Raising a lower bound a few operators at a time: two C–C π bonds and one C–C σ bond of cycloheptatriene

Cycloheptatriene (C₇H₈, SMILES C1=CC=CC=CC1, with its heavy atoms numbered from the left). Bond lengths in Å: C1–C2, C5–C6 1.34; C1–C7 1.50. We keep 6 electrons in 6 delocalized RHF/6-31G orbitals, named by their main parts, and freeze the other 44. Filled in the mean field: 1 = σ(C1–C7), 2 = π(C1–C2) + π(C5–C6), 3 = π(C1–C2) − π(C5–C6). Empty: 4 = π*(C1–C2) − π*(C5–C6), 5 = π*(C1–C2) + π*(C5–C6), 6 = σ*(C1–C7).

Let a_p and b_p remove an up and a down electron from orbital p, and E_pq = a_p†a_q + b_p†b_q. Then H = Σ h_pq E_pq + ½ Σ (pq|rs) (E_pq E_rs − δ_qr E_ps) is defined by these rounded integrals, with h_pq = h_qp and (pq|rs) = (qp|rs) = (rs|pq). Any others are set to zero. That can drop small repulsion integrals, apart from their mean field, which we add to h. With that and the rounding, this H is only a model of the active space. Energies are in millihartree.
h11 = −2591, h22 = −1852, h33 = −1709, h44 = −1415, h55 = −1592, h66 = −1604, h12 = 56, h13 = −67, h14 = 27, h15 = −23, h16 = −115, h23 = −107, h24 = −162, h25 = −119, h35 = −175, h45 = −113, h46 = 68, h56 = −49
(11|11) = 674, (11|22) = 325, (11|33) = 272, (11|44) = 276, (11|55) = 365, (11|66) = 621, (22|22) = 326, (22|33) = 307, (22|44) = 310, (22|55) = 340, (22|66) = 322, (33|33) = 315, (33|44) = 323, (33|55) = 314, (33|66) = 270, (44|44) = 349, (44|55) = 320, (44|66) = 276, (55|55) = 383, (55|66) = 364, (66|66) = 620
(12|12) = 21, (15|15) = 20, (16|16) = 145, (23|23) = 114, (24|24) = 64, (25|25) = 67, (34|34) = 66, (35|35) = 69, (45|45) = 121, (56|56) = 20
(11|12) = −40, (11|13) = 46, (11|14) = −27, (11|15) = 23, (11|23) = 52, (11|24) = 65, (11|25) = 60, (11|35) = 72, (11|45) = 56, (11|46) = −34, (11|56) = 33, (22|16) = 37, (22|23) = 19, (22|35) = 16, (22|45) = 17, (33|16) = 21, (33|23) = −15, (33|45) = −16, (44|23) = −41, (44|45) = −45, (55|15) = 15, (55|16) = 58, (55|23) = 45, (55|24) = 20, (55|34) = −16, (55|35) = 25, (55|45) = 44, (66|12) = −36, (66|13) = 39, (66|14) = −23, (66|15) = 18, (66|23) = 53, (66|24) = 63, (66|25) = 58, (66|35) = 70, (66|45) = 57, (66|46) = −34, (66|56) = 30
(12|23) = −21, (12|45) = −24, (12|46) = 15, (13|23) = 16, (13|45) = 16, (14|45) = −17, (15|16) = 16, (15|56) = 18, (16|23) = 38, (16|25) = 32, (16|26) = −18, (16|35) = 17, (16|36) = 16, (16|45) = 41, (16|46) = −15, (23|34) = −32, (23|45) = 113, (23|46) = −25, (24|34) = −21, (24|35) = 64, (25|34) = 49, (25|35) = 23, (25|45) = 16, (34|45) = −27, (45|46) = −28

E₀ is the lowest energy of this finite-basis H for 6 electrons with total spin 0. ⟨H⟩ is linear in the moments γ_pq = ⟨E_pq⟩ and Γ(pq|rs) = ⟨E_pq E_rs⟩ − δ_qr γ_ps, the spin-free one- and two-electron reduced density matrices (RDMs). As H is real, we can take the state to be real, with γ_pq = γ_qp and Γ(pq|rs) = Γ(rs|pq) = Γ(qp|sr). Minimizing ⟨H⟩ over all values of the moments that meet a chosen set of necessary conditions is a semidefinite program, and gives a lower bound (the variational 2-RDM method, or bootstrap).

Our operators are the excitations E_pq, the triplet excitations M_pq = √6 b_p†a_q, the singlet pairs S_pq = b_q a_p + b_p a_q, the triplet pairs T_pq = √6 a_q a_p, the hole pairs S† and T†, and c_p = √2 a_p and c†. The square roots only clear fractions. Averaging a state over all directions of its spin leaves γ and Γ unchanged, so we always do so, for trial states too. Then γ and Γ determine the averages of our operators' products. Normal ordering gives
⟨E_pq†E_rs⟩ = δ_pr γ_qs + Γ(qp|rs)
⟨M_pq†M_rs⟩ = 3δ_pr γ_qs − Γ(qp|rs) − 2Γ(qs|rp)
⟨S_pq†S_rs⟩ = Γ(pr|qs) + Γ(ps|qr)
For holes, add 2δ_pq w_rs + 2δ_rs w_pq − δ_ps w_rq − δ_rq w_ps to each Γ(pq|rs), where w = δ − γ.

The N-representability conditions that we impose are:
- Sum rules, two for the number of electrons and one for the total spin: Σ γ_pp = 6, Σ_r Γ(pq|rr) = 5γ_pq and Σ_r Γ(pr|rq) = −γ_pq.
- Box bounds: 0 ≤ γ_pp ≤ 2, 0 ≤ Γ(pp|qq) ≤ 4, and any other γ is within ±1 and Γ within ±2.
- ⟨A†A⟩ ≥ 0 for each single operator A above.
- The square O†O has ⟨O†O⟩ ≥ 0 for every real combination O of the operators in a chosen basis, so that their moment matrix ⟨A†B⟩ is positive semidefinite. It has a block for each type of operator, and the constant 1 counts as type E. Complete blocks give the P (S, T), Q (S†, T†) and G (E, M) conditions.

This H is small enough to diagonalize, so we do that first. To make a trial state, we take the main kets of the exact lowest state, and optimize and round their amplitudes. This trial state, which we don't normalize, gives an upper bound. In its kets, pq creates the singlet pair a_p†b_q† + a_q†b_p†, and pp creates a_p†b_p†.
ψ = 200|11 22 33⟩ − 21|11 22 44⟩ − 18|11 33 55⟩ − 16|11 22 55⟩ − 15|11 33 44⟩ − 15|22 33 66⟩ + 14|11 23 45⟩ − 6|11 23 44⟩ + 6|11 23 55⟩ + 6|11 44 55⟩ − 3|11 24 35⟩ − 3|16 25 33⟩ − 2|12 33 66⟩ + 2|13 22 66⟩ − 2|16 22 35⟩ − 2|22 33 55⟩ − 2|22 33 56⟩ + 2|22 44 66⟩ + 2|33 55 66⟩ + |22 55 66⟩ − |23 45 66⟩
Its energy is U ≈ −7702.184, and its correlation energy, counted from its first ket, is 59. The orbitals hold 1.99, 1.94, 1.94, 0.06, 0.06 and 0.01 electrons. By the gap we mean U minus the lower bound, and by a gain or loss a rise or fall of the lower bound. We also solve with complete blocks beforehand, and use that bound and E₀ to judge our progress and decide when to stop.

We start with the operators that come nearest to annihilating ψ, those whose ⟨A†A⟩ in ψ is under 0.2 times its average over all states with this number and spin:
Block E: all but the constant, E11, E22, E33, E41, E42, E43, E51, E52, E53, E61, E62 and E63
Block M: all but M41, M42, M43, M51, M52, M53, M61, M62 and M63
Block S: all but S11, S12, S13, S22, S23 and S33
Block S†: all but S44†, S45†, S46†, S55†, S56† and S66†
Block T: all but T12, T13 and T23
Block T†: all but T45†, T46† and T56†
Block c: c4, c5, c6
Block c†: c1†, c2†, c3†
The bound is then −9535.

At each step we look for single operators or small groups that would rule out the current minimizer, and shortlist them, mainly by cheap estimates that use ψ. We try each candidate by solving again, and keep the one that raises the bound most per operator. Those that we show or work through are picked afterwards: the winner, and a sample that favours large gains and violations. Choices are made before rounding, and ties or very near ties are broken arbitrarily. Gains, losses and computed bounds follow from the rounded gaps, so a very small gain or loss shows as zero. Moments, matrix entries, weights and other diagnostics are each rounded from unrounded values, so they can disagree in the last digits, or show as zero when small. Numbers are computed in floating point unless they are called proved. Proved bounds are rounded outwards, and the windows between them come from the printed numbers, as do percentages. By the minimizer we mean the optimal moments, taken near their analytic centre if they aren't unique.

The dual solution is a certificate: it writes ⟨H⟩ as the bound plus nonnegative terms, such as weighted squares. A term's slack is its value in ψ, so the slacks add up to the gap and show where the bound, or ψ, falls short. In a tight certificate, an operator's square can therefore have a large weight only if the operator nearly annihilates ψ. A certificate's split into squares isn't unique, so squares that we quote in different places can come from different splits.

Step 1. The gap is 1833. We try 28 candidates, and show 12.
Slack in each block or other part of the certificate, leaving out any that rounds to zero: box bounds 1781, single operators 12, E 11, M 7, S 6, S† 10, T 2, T† 4.
Terms with most slack, taking at most one from each block: 145(2 + Γ(16|16)) has 269; 128(2 + Γ(24|35)) has 231; 98(2 + Γ(25|34)) has 186.
(a) The minimizer has Γ(24|34) = 2 (0.06 in ψ; coefficient −42 in ⟨H⟩, counting every term with this moment) and Γ(24|35) = −2 (−0.19 in ψ; coefficient 128 in ⟨H⟩). For A = M24, B = M25 and C = M43,
⟨A†A⟩ = 3γ44 − 2Γ(22|44) − Γ(24|42) = 0
⟨A†B⟩ = 3γ45 − 2Γ(22|45) − Γ(24|52) = 0, ⟨B†B⟩ = 3γ55 − 2Γ(22|55) − Γ(25|52) = 0
⟨A†C⟩ = −3Γ(24|34) = −6, ⟨B†C⟩ = −2Γ(24|35) − Γ(25|34) = 6, ⟨C†C⟩ = 3γ33 − 2Γ(33|44) − Γ(34|43) = 6
So O = A − B + C has ⟨O†O⟩ = −18, against 4.6 in ψ.
Adding M43 would constrain Γ(24|35), Γ(25|34), Γ(34|34) and Γ(24|34), whose box-bound terms have slack 231 + 186 + 119 + 82 = 618. It gains 535.
(b) The minimizer has Γ(15|16) = −2 (−0.02 in ψ; coefficient 32 in ⟨H⟩), Γ(16|16) = −2 (−0.15 in ψ; coefficient 145 in ⟨H⟩), γ11 = 2, γ55 = 0, γ56 = 0, γ66 = 0, Γ(15|51) = 0, Γ(15|61) = 0 and Γ(16|61) = 0. For O = E15 + E16 + E61,
⟨O†O⟩ = [γ55 + Γ(15|51)] + [γ66 + Γ(16|61)] + [γ11 + Γ(16|61)] + 2[γ56 + Γ(15|61)] + 2Γ(15|16) + 2Γ(16|16) = 0.00 + 0.00 + 2.00 + 0.00 − 4.00 − 4.00 = −6.00, against 1.7 in ψ.
Adding E61 would constrain Γ(16|16), Γ(16|25), Γ(16|26), Γ(16|35) and 2 more, whose box-bound terms have slack 269 + 124 + 71 + 67 + 127 = 658. It gains 653.
Gains from other candidates: E42 → 421; E51 → 109; M52 → 540; M53 → 484; M61 → 472; M63 → 99; S23 → 552; S33 → 257; S44† → 328; S45† → 378.
We keep E61, which moves an electron from σ(C1–C7) to σ*(C1–C7). The new certificate has E61 in the square of E16 + 0.44 E25 − 0.25 E26 + 0.24 E61 + …, with weight 297, and its cross terms with E61 supply all of the coefficient 145 of Γ(16|16) in ⟨H⟩.

Step 2. The gap is 1180. We try 28 candidates.
The off-diagonal moments that lower the minimizer's energy most, relative to ψ, are Γ(11|35) = −2 (0.00 in ψ; coefficient 144 in ⟨H⟩), Γ(11|25) = −2 (0.00 in ψ; coefficient 120 in ⟨H⟩) and Γ(24|35) = −2 (−0.19 in ψ; coefficient 128 in ⟨H⟩).
As a check, we then solve for each operator not yet in block E, with these gains: the constant → 4; E11 → 4; E22 → 4; E33 → 4; E41 → 0; E42 → 408; E43 → 369; E51 → 42; E52 → 387; E53 → 430; E62 → 2; E63 → 2.
And for each not yet in block M: M41 → 0; M42 → 438; M43 → 503; M51 → 42; M52 → 515; M53 → 459; M61 → 4; M62 → 2; M63 → 2.
And for each not yet in block S: S11 → 43; S12 → 2; S13 → 2; S22 → 235; S23 → 534; S33 → 242.
And for each not yet in block S†: S44† → 317; S45† → 364; S46† → 0; S55† → 376; S56† → 4; S66† → 7.
And for each not yet in block T: T12 → 2; T13 → 2; T23 → 3.
And for each not yet in block T†: T45† → 3; T46† → 0; T56† → 3.
And for each not yet in block c: c1 → 0; c2 → 1; c3 → 1.
And for each not yet in block c†: c4† → 0; c5† → 3; c6† → 0.
The best of these is also the best of our candidates. We keep S23. To see why S45 and S23 go together, note that S45|11 23 45⟩ = −2 S23|11 22 33⟩ and S45|11 24 35⟩ = S23|11 22 33⟩. In ψ, |11 23 45⟩, |11 24 35⟩ and |11 22 33⟩ have amplitudes 14, −3 and 200, so they cancel in S45 + 0.15 S23. Its square averages to 0.00034 in ψ, against 0.047 for S45 alone. The new certificate has S23 in the square of S45 + 0.31 S23 + 0.23 S55 − 0.21 S44 + …, with weight 161, and its cross terms with S23 supply all of the coefficient 98 of Γ(25|34) in ⟨H⟩.

Step 3. The gap is 646. We try 27 candidates, and show 9.
Slack by part: box bounds 581, E 35, M 8, S 13, S† 7, T 1, T† 1.
Terms with most slack: 69(2 + Γ(35|35)) has 127; 67(2 + Γ(25|25)) has 122.
(a) The minimizer has Γ(35|35) = −2 (−0.15 in ψ; coefficient 69 in ⟨H⟩), Γ(25|25) = −2 (−0.18 in ψ; coefficient 67 in ⟨H⟩), γ22 = 1.93, γ33 = 1.91, γ55 = 0.09, Γ(22|22) = 1.88, Γ(23|23) = −0.02, Γ(33|33) = 1.85 and Γ(55|55) = 0.02. For O = S22† + S33† + S55†,
⟨O†O⟩ = [4 − 4γ22 + 2Γ(22|22)] + [4 − 4γ33 + 2Γ(33|33)] + [4 − 4γ55 + 2Γ(55|55)] + 4Γ(23|23) + 4Γ(25|25) + 4Γ(35|35) = 0.04 + 0.06 + 3.68 − 0.08 − 8.00 − 8.00 = −12.30, against 2.8 in ψ.
Adding S55† would constrain Γ(35|35), Γ(25|25) and Γ(15|15), whose box-bound terms have slack 127 + 122 + 40 = 289. It gains 274.
(b) The minimizer has Γ(34|34) = −2 (−0.20 in ψ; coefficient 66 in ⟨H⟩), Γ(25|34) = 1.54 (−0.11 in ψ; coefficient 98 in ⟨H⟩), γ44 = 0.08, Γ(25|43) = 0.02, Γ(25|52) = −0.01 and Γ(34|43) = −0.01. For O = E34 + 0.6 E43 − 0.4 E52,
⟨O†O⟩ = [γ44 + Γ(34|43)] + 0.36[γ33 + Γ(34|43)] + 0.16[γ22 + Γ(25|52)] + 1.2Γ(34|34) − 0.8Γ(25|34) − 0.48Γ(25|43) = 0.07 + 0.68 + 0.31 − 2.40 − 1.23 − 0.01 = −2.58, against 0.86 in ψ.
Adding E43 and E52 would constrain Γ(25|25) and Γ(34|34), whose box-bound terms have slack 122 + 119 = 241. They gain 267, and separately they gain 144 and 165.
Gains from other candidates: E53 → 176; M51 → 38; M52 → 155; S11 → 45; S22 and S33 → 492; S33 → 247; S44† → 226.
We keep S55†. The new certificate has S55† in the square of S33† + 0.97 S22† + 0.59 S23† + 0.48 S55† + …, with weight 36, and its cross terms with S55† supply all of the coefficient 69 of Γ(35|35) in ⟨H⟩.

Step 4. The gap is 372. We try 26 candidates, and show 9.
Slack by part: box bounds 292, E 34, M 9, S 14, S† 21, T 1, T† 1.
Terms with most slack: 64(2 + Γ(24|24)) has 119; 66(2 + Γ(34|34)) has 119; 30(2 + Γ(24|35)) has 54.
(a) The minimizer has Γ(24|24) = −2 (−0.14 in ψ; coefficient 64 in ⟨H⟩), γ22 = 1.89, γ44 = 0.12, Γ(22|22) = 1.87 and Γ(44|44) = 0.02. For O = S22† + 0.7 S44†,
⟨O†O⟩ = [4 − 4γ22 + 2Γ(22|22)] + 0.49[4 − 4γ44 + 2Γ(44|44)] + 2.8Γ(24|24) = 0.18 + 1.74 − 5.60 = −3.68, against 1.5 in ψ.
Adding S44† would constrain Γ(24|24) and Γ(34|34), whose box-bound terms have slack 119 + 119 = 238. It gains 237.
(b) The minimizer has Γ(16|25) = −0.46 (−0.06 in ψ; coefficient 64 in ⟨H⟩), Γ(11|22) = 3.72, Γ(12|21) = −1.85, Γ(15|26) = 0, Γ(55|66) = 0.03 and Γ(56|65) = −0.02. For O = S56 + 0.2 S12,
⟨O†O⟩ = [Γ(55|66) + Γ(56|65)] + 0.04[Γ(11|22) + Γ(12|21)] + 0.4[Γ(15|26) + Γ(16|25)] = 0.010 + 0.075 − 0.184 = −0.099, against 0.067 in ψ.
Adding S12 gains 1.
Gains from other candidates: E42 → 160; E43 → 143; M43 → 145; S11 → 7; S22 → 122; S33 → 127; T45† → 42.
We keep S44†. The new certificate has S44† in the square of S33† + 0.97 S22† + 0.36 S44† + 0.35 S55† + …, with weight 46, and its cross terms with S44† supply all of the coefficient 66 of Γ(34|34) in ⟨H⟩.

Step 5. The gap is 134.9. We try 26 candidates, and show 11.
Slack by part: box bounds 54, E 34, M 8, S 16, S† 21, T 1, T† 1.
Terms with most slack: 30(2 + Γ(24|35)) has 54; the square of E16 + 0.56 E25 + 0.35 E61 + 0.33 E35 + … with weight 176 has 27; the square of S33† + 0.98 S22† + 0.4 S55† + 0.34 S44† + … with weight 43 has 14.
(a) The minimizer has Γ(24|35) = −2 (−0.19 in ψ; coefficient 128 in ⟨H⟩), γ33 = 1.86, γ44 = 0.13, Γ(24|42) = −0.12 and Γ(35|53) = −0.11. For O = E24 + 0.7 E53,
⟨O†O⟩ = [γ44 + Γ(24|42)] + 0.49[γ33 + Γ(35|53)] + 1.4Γ(24|35) = 0.01 + 0.86 − 2.80 = −1.93, against 0.70 in ψ.
Adding E53 would constrain Γ(24|35), whose box-bound term has slack 54. It gains 57.7.
(b) The minimizer has Γ(16|16) = −0.28 (−0.15 in ψ; coefficient 145 in ⟨H⟩) and Γ(11|11) = 1.94 (1.99 in ψ). For A = S11†, B = S12† and C = S66†,
⟨A†A⟩ = 4 − 4γ11 + 2Γ(11|11) = 0.02
⟨A†B⟩ = −2γ12 + 2Γ(11|12) = 0.01, ⟨B†B⟩ = 2 − γ11 − γ22 + Γ(11|22) + Γ(12|21) = 0.02
⟨A†C⟩ = 2Γ(16|16) = −0.57, ⟨B†C⟩ = 2Γ(16|26) = 0.26, ⟨C†C⟩ = 4 − 4γ66 + 2Γ(66|66) = 3.84
So O = A − 0.6B + 0.2C has ⟨O†O⟩ = −0.12, against 0.058 in ψ.
Adding S66† gains 8.5.
Gains from other candidates: E42 → 55.9; E52 → 48.9; M52 → 38.1; M61 → 3.6; M62 → 0.0; S22 → 10.5; S45† → 25.0; T23 → 42.5; T45† → 43.2.
We keep E53.

If a square averages to −v at the minimizer, forcing it up to zero should raise the bound by about kv²/2, where k is its stiffness. A new operator often gains more than that, since it allows other squares too. One extra solve gives the stiffness of every square: 1/k = gᵀ(∇²Φ)⁻¹g, where g is the gradient of that average with respect to the independent moments, and Φ = −μ Σ log det is the interior-point solver's barrier, summed over the blocks and scalar inequalities, at the central path's point with μ = gap/200. These estimates can be a poor guide, so we leave them out at steps where box bounds account for much of the gap.

Step 6. The gap is 77.2. We try 29 candidates, and show 10.
(a) The minimizer has Γ(22|33) = 3.46 (3.80 in ψ) and Γ(25|34) = −0.32 (−0.11 in ψ; coefficient 98 in ⟨H⟩). For A = S23† and B = S45†,
⟨A†A⟩ = 2 − γ22 − γ33 + Γ(22|33) + Γ(23|32) = 0.01
⟨A†B⟩ = Γ(24|35) + Γ(25|34) = −0.63, ⟨B†B⟩ = 2 − γ44 − γ55 + Γ(44|55) + Γ(45|54) = 1.95
So O = A + 0.3B has ⟨O†O⟩ = −0.19, against 0.047 in ψ.
Adding S45† would give the enlarged matrix the lowest eigenvalue −0.21, whose eigenvector's square has stiffness 180, which suggests a gain of 4.0. It gains 24.4.
(b) The minimizer has Γ(34|34) = −0.36 (−0.20 in ψ; coefficient 66 in ⟨H⟩), Γ(45|45) = −0.01 (0.03 in ψ; coefficient 121 in ⟨H⟩), Γ(35|35) = −0.26 (−0.15 in ψ; coefficient 69 in ⟨H⟩), Γ(33|33) = 1.84, Γ(44|44) = 0.01 and Γ(55|55) = 0.02. For O = S44 + 0.7 S55 + 0.3 S33,
⟨O†O⟩ = 2Γ(44|44) + 0.98Γ(55|55) + 0.18Γ(33|33) + 2.8Γ(45|45) + 1.2Γ(34|34) + 0.84Γ(35|35) = 0.02 + 0.02 + 0.33 − 0.03 − 0.43 − 0.22 = −0.31, against 0.15 in ψ.
Adding S33 would give eigenvalue −0.22 and stiffness 200, so we expect 4.8. It gains 9.0.
Gains from other candidates: E33 → 0.6; E52 → 15.3; M42 and M53 → 2.6; M43 and M52 → 2.7; M51 → 0.1; M62 → 0.1; S12 → 1.0; S22 → 11.8.
We keep S45†. Note that S23†|11 23 45⟩ = −2 S45†|11 22 33⟩ and S23†|11 24 35⟩ = S45†|11 22 33⟩. In ψ, |11 23 45⟩, |11 24 35⟩ and |11 22 33⟩ have amplitudes 14, −3 and 200, so they cancel in S23† + 0.15 S45†. Its square averages to 0.0069 in ψ, against 0.054 for S23† alone. The new certificate has S45† in the square of S23† + 0.2 S45† − 0.04 S33† − 0.04 S44† + …, with weight 213, and its cross terms with S45† supply 87 of the coefficient 98 of Γ(25|34) in ⟨H⟩.

Step 7. The gap is 52.8. We try 28 candidates, and show 10.
Terms with most slack: the square of E16 + 0.55 E25 + 0.33 E61 − 0.24 E26 + … with weight 198 has 25.
(a) The minimizer has Γ(16|16) = −0.31 (−0.15 in ψ; coefficient 145 in ⟨H⟩) and Γ(16|36) = −0.14 (−0.02 in ψ; coefficient 32 in ⟨H⟩). For A = M16, B = M36 and C = M61,
⟨A†A⟩ = 3γ66 − 2Γ(11|66) − Γ(16|61) = 0.10
⟨A†B⟩ = −2Γ(13|66) − Γ(16|63) = 0.00, ⟨B†B⟩ = 3γ66 − 2Γ(33|66) − Γ(36|63) = 0.03
⟨A†C⟩ = −3Γ(16|16) = 0.92, ⟨B†C⟩ = −3Γ(16|36) = 0.42, ⟨C†C⟩ = 3γ11 − 2Γ(11|66) − Γ(16|61) = 5.81
So O = A + 0.7B − 0.2C has ⟨O†O⟩ = −0.14, against 0.088 in ψ.
Adding M61 would give eigenvalue −0.18 and stiffness 3.5, so we expect 0.1. It gains 3.5.
(b) The minimizer has Γ(11|11) = 1.92 (1.99 in ψ) and Γ(16|16) = −0.31 (−0.15 in ψ; coefficient 145 in ⟨H⟩). For A = S11†, B = S13† and C = S66†,
⟨A†A⟩ = 4 − 4γ11 + 2Γ(11|11) = 0.02
⟨A†B⟩ = −2γ13 + 2Γ(11|13) = −0.03, ⟨B†B⟩ = 2 − γ11 − γ33 + Γ(11|33) + Γ(13|31) = 0.05
⟨A†C⟩ = 2Γ(16|16) = −0.61, ⟨B†C⟩ = 2Γ(16|36) = −0.28, ⟨C†C⟩ = 4 − 4γ66 + 2Γ(66|66) = 3.81
So O = A + 0.5B + 0.2C has ⟨O†O⟩ = −0.15, against 0.060 in ψ.
Adding S66† would give eigenvalue −0.14 and stiffness 310, so we expect 3.0. It gains 9.8.
(c) The minimizer has Γ(16|36) = −0.14 (−0.02 in ψ; coefficient 32 in ⟨H⟩), Γ(66|66) = 0.003 (0.012 in ψ), Γ(11|33) = 3.73 and Γ(13|31) = −1.84. For O = S66 + 0.1 S13,
⟨O†O⟩ = 2Γ(66|66) + 0.01[Γ(11|33) + Γ(13|31)] + 0.4Γ(16|36) = 0.006 + 0.019 − 0.056 = −0.031, against 0.036 in ψ.
Adding S13 would give eigenvalue −0.046 and stiffness 33, so we expect less than 0.1. It gains 0.8.
Gains from other candidates: E11 → 0.4; E52 → 13.0; M43 → 0.6; M43, M52 and M61 → 5.5; S11 → 6.8; S12 → 1.0; S22 → 2.1.
We keep E52.

Step 8. The gap is 39.8. We try 26 candidates, and show 8.
Slack by part: E 22.8, M 4.7, S 2.8, S† 7.3, T 0.5, T† 1.7.
Off the diagonal, the energy is lowered most by γ24 = 0.09 (0.00 in ψ; coefficient −324 in ⟨H⟩), Γ(16|16) = −0.31 (−0.15 in ψ; coefficient 145 in ⟨H⟩), Γ(24|35) = −0.37 (−0.19 in ψ; coefficient 128 in ⟨H⟩) and Γ(24|24) = −0.29 (−0.14 in ψ; coefficient 64 in ⟨H⟩).
add | lowest eigenvector of the enlarged matrix | eigenvalue −v | eigenvector's square in ψ | k | kv²/2 | gain
E11 | 0.7 E24 − 0.5 E25 − 0.3 E26 − 0.06 E11 + … | −0.011 | 0.034 | 3400 | 0.2 | 0.6
E33 | 0.8 E24 − 0.3 E26 + 0.2 E66 − 0.06 E33 + … | −0.014 | 0.042 | 3300 | 0.3 | 0.8
E42 | 0.7 E35 + 0.6 E24 + 0.2 E42 + 0.2 E53 + … | −0.10 | 0.036 | 450 | 2.3 | 5.7
E62 | 0.8 E16 − 0.5 E25 − 0.3 E66 − 0.1 E62 + … | −0.021 | 0.031 | 830 | 0.2 | 1.4
M53 | 0.6 M15 − 0.4 M14 − 0.4 M35 + 0.1 M53 + … | −0.040 | 0.047 | 61 | <0.1 | 0.5
M61 | 0.7 M16 + 0.5 M36 − 0.4 M26 − 0.2 M61 + … | −0.20 | 0.12 | 4.9 | 0.1 | 3.9
S11 | 0.9 S66 + 0.4 S56 + 0.3 S55 + 0.2 S11 + … | −0.13 | 0.055 | 670 | 5.7 | 6.7
S66† | 0.8 S11† − 0.4 S12† + 0.4 S13† + 0.2 S66† + … | −0.15 | 0.069 | 540 | 6.1 | 10.8
We keep S66†, which puts a singlet pair into σ*(C1–C7). Note that S11†|22 33 66⟩ = S66†|11 22 33⟩. These kets have amplitudes −15 and 200 in ψ, so they cancel in S11† + 0.075 S66†. Its square averages to 0.0014 in ψ, against 0.023 for S11† alone. The new certificate has S66† in the square of S11† − 0.39 S12† + 0.34 S13† + 0.15 S66† + …, with weight 101, and its cross terms with S66† supply 60 of the coefficient 145 of Γ(16|16) in ⟨H⟩.

Step 9. The gap is 29.02. We try 26 candidates.
Terms with most slack: the square of E16 + 0.38 E15 + 0.26 E25 + 0.23 E35 + … with weight 218 has 5; the square of S11† + 0.78 S22† + 0.78 S33† − 0.57 S12† + … with weight 45 has 2.5.
As a check, we then solve for each operator not yet in block E, with these gains: the constant → 0.68; E11 → 0.61; E22 → 0.72; E33 → 0.96; E41 → 0.06; E42 → 5.39; E43 → 0.24; E51 → 1.64; E62 → 0.45; E63 → 0.39.
And for each not yet in block M: M41 → 0.06; M42 → 0.19; M43 → 0.32; M51 → 0.15; M52 → 0.25; M53 → 0.32; M61 → 1.13; M62 → 0.06; M63 → 0.02.
And for each not yet in block S: S11 → 3.94; S12 → 0.50; S13 → 0.29; S22 → 2.05; S33 → 1.11.
And for each not yet in block S†: S46† → 0.02; S56† → 2.26.
And for each not yet in block T: T12 → 0.00; T13 → 0.03; T23 → 0.04.
And for each not yet in block T†: T45† → 0.08; T46† → 0.00; T56† → 0.02.
The best of these is also the best of our candidates. We keep E42. Note that E35|11 23 45⟩ = −E42|11 22 33⟩ and E35|11 24 35⟩ = 2 E42|11 22 33⟩. In ψ, |11 23 45⟩, |11 24 35⟩ and |11 22 33⟩ have amplitudes 14, −3 and 200, so they cancel in E35 + 0.1 E42. Its square averages to 0.015 in ψ, against 0.035 for E35 alone. The new certificate has E42 in the square of E35 + 0.89 E24 + 0.51 E34 + 0.19 E42 + …, with weight 49, and its cross terms with E42 supply 16 of the coefficient 64 of Γ(24|24) in ⟨H⟩.

Step 10. The gap is 23.63. We try 27 candidates, and show 13.
Slack by part: E 10.1, M 4.0, S 2.4, S† 5.3, T 0.2, T† 1.6.
(a) The minimizer has Γ(16|36) = −0.074 (−0.02 in ψ; coefficient 32 in ⟨H⟩), Γ(66|66) = 0.0039 (0.012 in ψ), Γ(11|33) = 3.77 and Γ(13|31) = −1.88. For O = S66 + 0.08 S13,
⟨O†O⟩ = 2Γ(66|66) + 0.0064[Γ(11|33) + Γ(13|31)] + 0.32Γ(16|36) = 0.0078 + 0.0121 − 0.0237 = −0.0038, against 0.030 in ψ.
Adding S13 would give eigenvalue −0.018 and stiffness 6.0, so we expect less than 0.01. It gains 0.20.
(b) The minimizer has Γ(15|16) = −0.15 (−0.02 in ψ; coefficient 32 in ⟨H⟩), Γ(16|16) = −0.21 (−0.15 in ψ; coefficient 145 in ⟨H⟩), Γ(11|11) = 1.95, Γ(55|66) = 0.04, Γ(56|65) = −0.02 and Γ(56|66) = −0.004. For O = S66 + 0.7 S56 + 0.2 S11,
⟨O†O⟩ = 2Γ(66|66) + 0.49[Γ(55|66) + Γ(56|65)] + 0.08Γ(11|11) + 2.8Γ(56|66) + 0.8Γ(16|16) + 0.56Γ(15|16) = 0.008 + 0.010 + 0.156 − 0.011 − 0.168 − 0.084 = −0.089, against 0.058 in ψ.
Adding S11 would give eigenvalue −0.076 and stiffness 1300, so we expect 3.8. It gains 3.84.
(c) The minimizer has Γ(45|45) = −0.015 (0.03 in ψ; coefficient 121 in ⟨H⟩), Γ(34|34) = −0.29 (−0.20 in ψ; coefficient 66 in ⟨H⟩), Γ(33|33) = 1.87, Γ(35|35) = −0.15, Γ(44|44) = 0.025 and Γ(55|55) = 0.05. For O = S44 + 0.5 S55 + 0.2 S33,
⟨O†O⟩ = 2Γ(44|44) + 0.5Γ(55|55) + 0.08Γ(33|33) + 2Γ(45|45) + 0.8Γ(34|34) + 0.4Γ(35|35) = 0.050 + 0.025 + 0.150 − 0.030 − 0.232 − 0.060 = −0.097, against 0.068 in ψ.
Adding S33 would give eigenvalue −0.081 and stiffness 57, so we expect 0.19. It gains 1.48.
Gains from other candidates: E11 and E33 → 6.49; E62 → 0.51; E63 → 0.28; M42 → 0.04; M43 → 0.13; M51 → 0.20; M52 → 0.22; M53 → 0.13; S22 → 1.06; S56† → 1.87.
We keep S11, which takes a singlet pair from σ(C1–C7). Note that S66|22 33 66⟩ = S11|11 22 33⟩. These kets have amplitudes −15 and 200 in ψ, so they cancel in S66 + 0.075 S11. Its square averages to 0.0018 in ψ, against 0.024 for S66 alone. The new certificate has S11 in the square of S66 + 0.57 S56 − 0.29 S16 + 0.12 S11 + …, with weight 65, and its cross terms with S11 supply 32 of the coefficient 145 of Γ(16|16) in ⟨H⟩.

Step 11. The gap is 19.79. We try 28 candidates, and show 9.
Terms with most slack: the square of E16 + 0.53 E25 + 0.34 E35 + 0.23 E45 + … with weight 162 has 2.9; the square of S11† − 0.81 S12† + 0.76 S13† + 0.51 S23† + … with weight 34 has 1.6.
(a) The minimizer has Γ(16|34) = 0.14 (0.00 in ψ; coefficient 0 in ⟨H⟩) and Γ(34|34) = −0.30 (−0.20 in ψ; coefficient 66 in ⟨H⟩). For A = E34, B = E16, C = E43 and D = E61,
⟨A†A⟩ = γ44 + Γ(34|43) = 0.056
⟨A†B⟩ = Γ(16|43) = −0.003, ⟨B†B⟩ = γ66 + Γ(16|61) = 0.032
⟨A†C⟩ = Γ(34|34) = −0.298, ⟨B†C⟩ = Γ(16|34) = 0.14, ⟨C†C⟩ = γ33 + Γ(34|43) = 1.88
⟨A†D⟩ = Γ(16|34) = 0.145, ⟨B†D⟩ = Γ(16|16) = −0.18, ⟨C†D⟩ = Γ(16|43) = 0.00, ⟨D†D⟩ = γ11 + Γ(16|61) = 1.97
So O = A − 0.9B + 0.2C − 0.2D has ⟨O†O⟩ = −0.051, against 0.057 in ψ.
Adding E43 would give eigenvalue −0.051 and stiffness 540, so we expect 0.70. It gains 2.68.
(b) The minimizer has Γ(34|34) = −0.298 (−0.20 in ψ; coefficient 66 in ⟨H⟩), Γ(22|22) = 1.89, Γ(23|23) = 0.03, Γ(24|24) = −0.13, Γ(33|33) = 1.88 and Γ(44|44) = 0.035. For O = S44 + 0.2 S33 + 0.07 S22,
⟨O†O⟩ = 2Γ(44|44) + 0.08Γ(33|33) + 0.0098Γ(22|22) + 0.8Γ(34|34) + 0.28Γ(24|24) + 0.056Γ(23|23) = 0.070 + 0.150 + 0.019 − 0.238 − 0.036 + 0.002 = −0.033, against 0.043 in ψ.
Adding S22 and S33 would give eigenvalue −0.13 and stiffness 51, so we expect 0.43. They gain 4.59, and separately they gain 1.33 and 1.26.
Gains from other candidates: E11 → 0.14; E62 → 0.67; M43 and M52 → 0.99; M51 → 0.10; S13 → 0.36; S22 → 1.33; S33 → 1.26.
We keep E43.

Step 12. The gap is 17.11. We try 29 candidates, and show 9.
Slack by part: E 6.9, M 3.1, S 2.1, S† 3.5, T 0.2, T† 1.3.
add | eigenvector | −v | in ψ | k | kv²/2 | gain
E11, E33 | 0.4 E33 − 0.4 E11 − 0.4 E66 + 0.3 E44 + … | −0.052 | 0.013 | 1600 | 2.2 | 5.43
E62 | 0.7 E16 − 0.5 E25 + 0.3 E26 − 0.08 E62 + … | −0.010 | 0.014 | 1800 | 0.09 | 0.64
M43, M52 | 0.6 M34 + 0.6 M25 + 0.2 M26 + 0.2 M35 + … | −0.14 | 0.035 | 66 | 0.65 | 1.06
M63 | 0.5 M15 − 0.5 M14 − 0.3 M66 − 0.04 M63 + … | −0.0066 | 0.019 | 14 | <0.01 | 0.02
S22 | 0.6 S55 + 0.5 S56 + 0.4 S44 + 0.1 S22 + … | −0.049 | 0.049 | 310 | 0.37 | 0.57
S22, S33 | 0.7 S44 + 0.6 S55 + 0.2 S56 − 0.2 S35 + … | −0.10 | 0.007 | 300 | 1.5 | 3.25
S33 | 0.8 S44 + 0.3 S55 − 0.3 S35 + 0.2 S33 + … | −0.050 | 0.041 | 330 | 0.41 | 0.63
S46† | 0.5 S23† + 0.5 S13† − 0.4 S22† − 0.05 S46† + … | −0.0048 | 0.021 | 13 | <0.01 | 0.08
S56† | 0.7 S11† + 0.5 S12† + 0.4 S22† + 0.2 S56† + … | −0.042 | 0.040 | 1.9 | <0.01 | 1.06
We keep E11 and E33. The sum E11 + E66 counts the electrons in σ(C1–C7) and σ*(C1–C7) together, and that number fluctuates much less than its parts: its variance is 0.00094 in ψ, against 0.025 for E11 alone. The new certificate has E11 in the square of E35 + 0.91 E25 + 0.73 E24 + 0.72 E11 + 0.72 E66 + …, with weight 42.

Step 13. The gap is 11.68. We try 27 candidates, and show 9.
Slack by part: E 6.2, M 1.9, S 1.0, S† 2.0, T 0.2, T† 0.4.
Terms with most slack: the square of E16 + 0.46 E25 + 0.37 E54 + 0.35 E45 + … with weight 159 has 1.9; the square of M11 − 0.96 M12 + 0.4 M46 + 0.39 M15 + … with weight 15 has 0.9.
(a) The minimizer has Γ(25|25) = −0.26 (−0.18 in ψ; coefficient 67 in ⟨H⟩) and Γ(23|45) = −0.023 (−0.057 in ψ; coefficient 226 in ⟨H⟩). For A = M26, B = M25, C = M34 and D = M52,
⟨A†A⟩ = 3γ66 − 2Γ(22|66) − Γ(26|62) = 0.025
⟨A†B⟩ = 3γ56 − 2Γ(22|56) − Γ(25|62) = 0.007, ⟨B†B⟩ = 3γ55 − 2Γ(22|55) − Γ(25|52) = 0.152
⟨A†C⟩ = −2Γ(23|46) − Γ(26|43) = −0.014, ⟨B†C⟩ = −2Γ(23|45) − Γ(25|43) = 0.036, ⟨C†C⟩ = 3γ44 − 2Γ(33|44) − Γ(34|43) = 0.167
⟨A†D⟩ = −3Γ(25|26) = 0.179, ⟨B†D⟩ = −3Γ(25|25) = 0.779, ⟨C†D⟩ = −2Γ(24|35) − Γ(25|34) = 0.636, ⟨D†D⟩ = 3γ22 − 2Γ(22|55) − Γ(25|52) = 5.73
So O = A + 0.8B + 0.7C − 0.2D has ⟨O†O⟩ = −0.034, against 0.15 in ψ.
Adding M52 would give eigenvalue −0.038 and stiffness 2.0, so we expect less than 0.01. It gains 0.22.
(b) The minimizer has Γ(11|22) = 3.838 (3.865 in ψ) and Γ(15|16) = −0.08 (−0.02 in ψ; coefficient 32 in ⟨H⟩). For A = S12†, B = S11† and C = S56†,
⟨A†A⟩ = 2 − γ11 − γ22 + Γ(11|22) + Γ(12|21) = 0.011
⟨A†B⟩ = −2γ12 + 2Γ(11|12) = −0.008, ⟨B†B⟩ = 4 − 4γ11 + 2Γ(11|11) = 0.030
⟨A†C⟩ = Γ(15|26) + Γ(16|25) = −0.115, ⟨B†C⟩ = 2Γ(15|16) = −0.16, ⟨C†C⟩ = 2 − γ55 − γ66 + Γ(55|66) + Γ(56|65) = 1.92
So O = A + 0.7B + 0.1C has ⟨O†O⟩ = −0.012, against 0.018 in ψ.
Adding S56† would give eigenvalue −0.028 and stiffness 1.8, so we expect less than 0.01. It gains 0.82.
Gains from other candidates: the constant → 1.07; E22 → 1.07; E51, E62 and E63 → 1.99; E63 → 0.45; M43 and M52 → 0.98; S22 and S33 → 0.79; T45† → 0.02.
We keep the constant.

Step 14. The gap is 10.61. We try 27 candidates, and show 8.
add | eigenvector | −v | in ψ | k | kv²/2 | gain
E51 | 0.7 E16 + 0.6 E15 − 0.3 E35 + 0.06 E51 + … | −0.0061 | 0.010 | 90 | <0.01 | 0.74
E63 | 0.6 E25 − 0.6 E16 − 0.4 E36 − 0.06 E63 + … | −0.0058 | 0.0092 | 120 | <0.01 | 0.42
M43, M52 | 0.7 M34 + 0.6 M25 + 0.2 M26 − 0.2 M43 + … | −0.20 | 0.037 | 20 | 0.40 | 1.35
M51 | 0.6 M15 + 0.5 M26 + 0.3 M16 − 0.06 M51 + … | −0.012 | 0.025 | 7.5 | <0.01 | 0.02
M61 | 0.7 M16 + 0.4 M15 − 0.3 M55 − 0.08 M61 + … | −0.021 | 0.014 | 10 | <0.01 | 0.30
S13 | 0.8 S66 + 0.5 S56 − 0.1 S46 + 0.07 S13 + … | −0.0091 | 0.0069 | 4.9 | <0.01 | 0.20
S22 | 0.6 S56 + 0.6 S55 − 0.4 S66 + 0.1 S22 + … | −0.026 | 0.034 | 320 | 0.11 | 0.23
T45† | 0.7 T25† + 0.6 T34† + 0.3 T35† + 0.023 T45† + … | −0.0019 | 0.0065 | 2900 | 0.01 | 0.01
We keep E51.

Step 15. The gap is 9.87. We try 27 candidates, and show 9.
add | eigenvector | −v | in ψ | k | kv²/2 | gain
E63 | 0.6 E16 − 0.4 E25 − 0.4 E15 + 0.05 E63 + … | −0.0054 | 0.010 | 1400 | 0.02 | 0.47
M43 | 0.6 M34 + 0.5 M25 − 0.3 M54 − 0.2 M43 + … | −0.041 | 0.090 | 4.7 | <0.01 | 0.23
M43, M52 | 0.7 M25 + 0.6 M34 + 0.2 M26 − 0.2 M43 + … | −0.21 | 0.039 | 5.3 | 0.12 | 1.35
M52 | 0.6 M25 + 0.5 M26 + 0.4 M34 − 0.2 M52 + … | −0.058 | 0.091 | 120 | 0.20 | 0.32
M61 | 0.8 M16 + 0.3 M15 − 0.3 M55 − 0.08 M61 + … | −0.022 | 0.012 | 15 | <0.01 | 0.34
S12 | 0.7 S56 − 0.6 S66 + 0.2 S15 + 0.09 S12 + … | −0.015 | 0.011 | 40 | <0.01 | 0.23
S22 | 0.6 S56 + 0.6 S55 − 0.3 S66 + 0.1 S22 + … | −0.023 | 0.032 | 310 | 0.08 | 0.15
S33 | 0.7 S44 + 0.5 S66 − 0.4 S56 + 0.1 S33 + … | −0.021 | 0.029 | 270 | 0.06 | 0.12
S56† | 0.7 S12† + 0.5 S11† + 0.4 S22† + 0.1 S56† + … | −0.020 | 0.029 | 610 | 0.12 | 0.33
We keep M43 and M52.

Step 16. The gap is 8.52. We try 27 candidates, and show 6.
Slack by part: E 4.6, M 1.5, S 1.0, S† 1.3, T† 0.1.
Terms with most slack: the square of E16 + 0.24 E25 − 0.17 E44 + 0.17 E35 + … with weight 270 has 1.2; the square of S16 − 0.86 S26 + 0.65 S36 + 0.42 S34 + … with weight 27 has 0.6.
add | eigenvector | −v | in ψ | k | kv²/2 | gain
E63 | 0.6 E25 − 0.5 E16 + 0.5 E15 − 0.07 E63 + … | −0.0080 | 0.012 | 3700 | 0.12 | 0.54
M61 | 0.8 M16 + 0.3 M25 + 0.3 M15 − 0.08 M61 + … | −0.025 | 0.010 | 19 | 0.01 | 0.36
M62 | 0.5 M15 − 0.4 M16 − 0.4 M26 − 0.05 M62 + … | −0.0072 | 0.019 | 270 | 0.01 | 0.04
S13 | S66 − 0.2 S15 − 0.1 S46 + 0.08 S13 + … | −0.0091 | 0.0090 | 3300 | 0.14 | 0.27
S22, S33 | 0.7 S44 + 0.7 S55 − 0.2 S34 + 0.1 S33 + … | −0.061 | 0.0027 | 160 | 0.30 | 0.46
S56† | 0.6 S12† + 0.6 S11† + 0.4 S22† + 0.08 S56† + … | −0.011 | 0.012 | 1800 | 0.11 | 0.25
We keep E63.

In tables, O combines the new operators, and perhaps some already in the basis, so that its square has a negative average at the minimizer.

Steps 17 to 21, showing only what we keep:
step | gap | add | O | ⟨O†O⟩ | in ψ | gain
17 | 7.98 | E62 | E16 − 0.6 E25 + 0.3 E34 − 0.06 E62 + 0.05 E63 + 0.04 E61 | −0.00078 | 0.010 | 0.54
18 | 7.44 | M61 | M16 + 0.3 M25 − 0.2 M55 − 0.1 M61 − 0.06 M52 | −0.015 | 0.019 | 0.46
19 | 6.98 | M42, M53 | M16 − M24 − M35 + 0.2 M53 + 0.1 M42 − 0.1 M61 | −0.065 | 0.043 | 0.69
20 | 6.29 | M51 | M16 + 0.6 M15 − 0.3 M55 − 0.09 M61 − 0.04 M51 + 0.02 M53 | −0.0047 | 0.015 | 0.25
21 | 6.04 | S22, S33 | S44 + S55 + 0.2 S22 + 0.2 S33 | −0.15 | 0.006 | 0.45

With 25 operators added, the bound is −7707.77 and the gap is 5.59. We stop here, because little is left to gain in this way.

To judge what completing one block would gain, we can add up kv²/2 over the negative eigenvectors that it would have at the last minimizer:
block | lowest eigenvalue | Σ kv²/2 | gain
E | −0.00013 | <0.01 | 0.00
M | −0.0054 | 0.09 | 0.24
S | −0.0090 | 0.26 | 0.35
S† | −0.0064 | 0.10 | 0.18
T | −0.000058 | <0.01 | 0.00
T† | −0.00066 | <0.01 | 0.01
Completing every block, which gives all of P, Q and G, would leave a gap of 4.99. Adding the T1 and T2 conditions as well, ⟨O†O + OO†⟩ ≥ 0 for every cubic O, would leave 0.819.

The sum-of-squares certificate for the conditions that we chose, rounded to rational numbers and verified in exact arithmetic, proves E₀ ≥ −7707.78. These are some of its main squares:
weight | operator | slack
472 | E16 − 0.09 E26 + 0.08 E61 + 0.08 E45 + … | 0.7
97 | E25 + 0.59 E34 + 0.47 E35 + 0.24 E45 + … | 0.3
72 | E23 + 0.95 E54 + 0.88 E45 + 0.83 E32 + … | 0.4
71 | E35 + 0.97 E24 + 0.2 E42 + 0.2 E53 + … | 0.3
58 | M55 + 0.83 M33 + 0.82 M22 + 0.79 M44 + … | 0.3
27 | M34 + 0.77 M25 − 0.58 M24 − 0.33 M35 + … | 0.2
Since E16 takes an electron from the nearly empty σ*(C1–C7), it nearly annihilates ψ, and its square averages to only 0.014 there.

With the trial state, we have proved −7707.78 ≤ E₀ ≤ −7702.18, a window of 5.60, or 9.5% of ψ's correlation energy. Our earlier diagonalization gave E₀ ≈ −7702.94, so the lower bound is off by 4.84 and the upper by 0.76.